Moment hierarchy for a Kitaev-type model in a field on the honeycomb lattice, K = (−1, −1, −1), h = 0.6

Spins 1/2 with Pauli matrices σ = (X, Y, Z) sit on the infinite honeycomb lattice. Its 2D cell has eight sites (A1 to A4, B1 to B4), and B3(1,0) is B3 shifted by (1,0) cells. Each cell's twelve bonds form three symmetry classes:
class 1, K₁ = −1: x-bonds A1–B1, A2–B3(1,0), A3–B2(−1,0), A4–B4; y-bonds A1–B1(−1,0), A2–B3, A3–B2, A4–B4(1,0) (making chains)
class 2, K₂ = −1: z-bonds A1–A2, A3–A4 (making dimers)
class 3, K₃ = −1: z-bonds B1–B2, B3–B4(0,−1) (making dimers)
H = Σ K σᵞᵢσᵞⱼ − h Σ (Xᵢ + Yᵢ + Zᵢ) counts each bond once, with h = 0.6. Here γ is the bond's own axis. Bound the ground-state energy per site, e.

Bounds and proved ranges are rounded outwards (lower ends down, upper ends up), and the levels in the term-by-term sum down. Gaps and percentages come from the printed numbers.

Let k₁, k₂, k₃ be the means of ⟨σᵞσᵞ⟩ over each class and m(A), m(B) those of ⟨X + Y + Z⟩ over each letter's sites. Then e = −k₁ − 0.25 k₂ − 0.25 k₃ − 0.3 m(A) − 0.3 m(B). A symmetry that permutes the bonds' axes permutes X, Y and Z with them, by a rotation that includes time reversal if the permutation is odd. One bond is diagonal in Bell states, with levels 1, 1, −1, −1. X + Y + Z is ±√3. Term by term, e ≥ −(3/2) × 1 − 1.0393 = −2.5393.

Any state bounds e from above. These repeat a unit along the given cell vectors, perhaps with commuting or disjoint gates on top, so that interval arithmetic can evaluate them on the infinite lattice.
optimized unit | repeated by | e ≤
eight unentangled spins | (1,0) (0,1) | −1.5392
eight spins with 12 commuting gates exp(−iθSᶻSᶻ), one a bond, in local axes | (1,0) (0,1) | −1.6178
one 16-site and one 8-site cluster | (3,0) (0,1) | −1.6138
one 16-site cluster joined by four 4-site gates | (2,0) (0,1) | −1.6359

The matrix ⟨P†Q⟩ over any list of operators is positive semidefinite in every state. A ground state averaged over symmetries keeps its energy, so entries can be equated under translations and 8 point operations. Optimizing over the remaining entries, or moments, is a semidefinite program, whose dual certificate is verified in interval arithmetic. Lists are centred on A1 and B1, with 1 included, and reach is the sum of an operator's sites' distances from the centre, in bonds. For example, with A1, B1, B1(−1,0), A2 as sites 0 to 3, the matrix's real part includes
P \ Q | X₀ | X₁ | iY₀ | iY₀Z₃ | iZ₀Y₂
X₀ | 1 | k₁ | −⟨Z₀⟩ | −k₂ | k₁
X₁ | k₁ | 1 | 0 | 0 | 0
iY₀ | −⟨Z₀⟩ | 0 | 1 | ⟨Z₀⟩ | 0
iY₀Z₃ | −k₂ | 0 | ⟨Z₀⟩ | 1 | 0
iZ₀Y₂ | k₁ | 0 | 0 | 0 | 1

rung | operators added (how many at each centre) | moments | e ≥ | relative gap to −1.6359 | uncertified k₁, k₂, k₃, m(A), m(B) | seconds
1 | X, Y, Z to reach 1 (12+12); H's own bond strings to reach 1 (3+3) | 73 | −1.6551 | 1.2% | 0.46, 0.46, 0.46, 1.60, 1.60 | <0.1
2 | X, Y, Z to reach 3 (57+57); H's own bond strings to reach 3 (9+9) | 513 | −1.6461 | 0.62% | 0.46, 0.46, 0.46, 1.61, 1.61 | 0.6
3 | other Pauli strings on bonds to reach 1 (24+24) | 1319 | −1.6402 | 0.26% | 0.45, 0.45, 0.45, 1.62, 1.62 | 2
4 | H's own bond strings to reach 5 (21+21); other Pauli strings on bonds to reach 5 (168+168) | 6228 | −1.6376 | 0.10% | 0.44, 0.44, 0.44, 1.63, 1.63 | 80

Starting from rung 3's −1.6402, each group of operators is either dropped or extended by one shell, and the extensions' gains were used to choose rung 4:
operators | e ≥ if dropped | next reach (how many) | moments | e ≥ if extended
X, Y, Z | −1.6574 | 4 (93+93) | 2120 | −1.6401
H's own bond strings | −1.6416 | 5 (21+21) | 1598 | −1.6400
other Pauli strings on bonds | −1.6461 | 3 (72+72) | 3091 | −1.6379
Dropping X, Y, Z costs most, 0.0172 or 400% of that rung's gap. Of the extensions that were run, that of other Pauli strings on bonds gains most, 0.0023 or 53% of that rung's gap.

Rung 4 raises the −2.5393 found by hand to −1.6376, with a separate certificate that isn't printed. So −1.6376 ≤ e ≤ −1.6359. Diagonalizing 16 sites with periods (2,0) (0,1) gives an uncertified −1.6368. Minimizing and maximizing a mean under rung 3 and e ≤ −1.6359 bounds it too.
symmetry-averaged mean | rung 4, uncertified | best trial state | proved range
k₁ | 0.440 | 0.436 | 0.403 to 0.484
k₂ | 0.440 | 0.436 | 0.348 to 0.537
k₃ | 0.440 | 0.436 | not run
m(A) | 1.629 | 1.635 | not run
m(B) | 1.629 | 1.636 | 1.558 to 1.668

At other values of h, rung 3 and a state with commuting gates, its repeating unit and angles chosen afresh for each row, give these bounds, beside some of the rung's uncertified means:
h | e ≥ | e ≤ | relative gap | m(A) | m(B)
0 | −0.8661 | −0.7204 | 20% | 0.00 | 0.00
0.2 | −1.0333 | −0.9718 | 6.3% | 1.31 | 1.31
0.4 | −1.3230 | −1.2901 | 2.6% | 1.54 | 1.54
0.8 | −1.9686 | −1.9515 | 0.88% | 1.66 | 1.66
1 | −2.3026 | −2.2888 | 0.60% | 1.68 | 1.68
1.4 | −2.9792 | −2.9692 | 0.34% | 1.70 | 1.70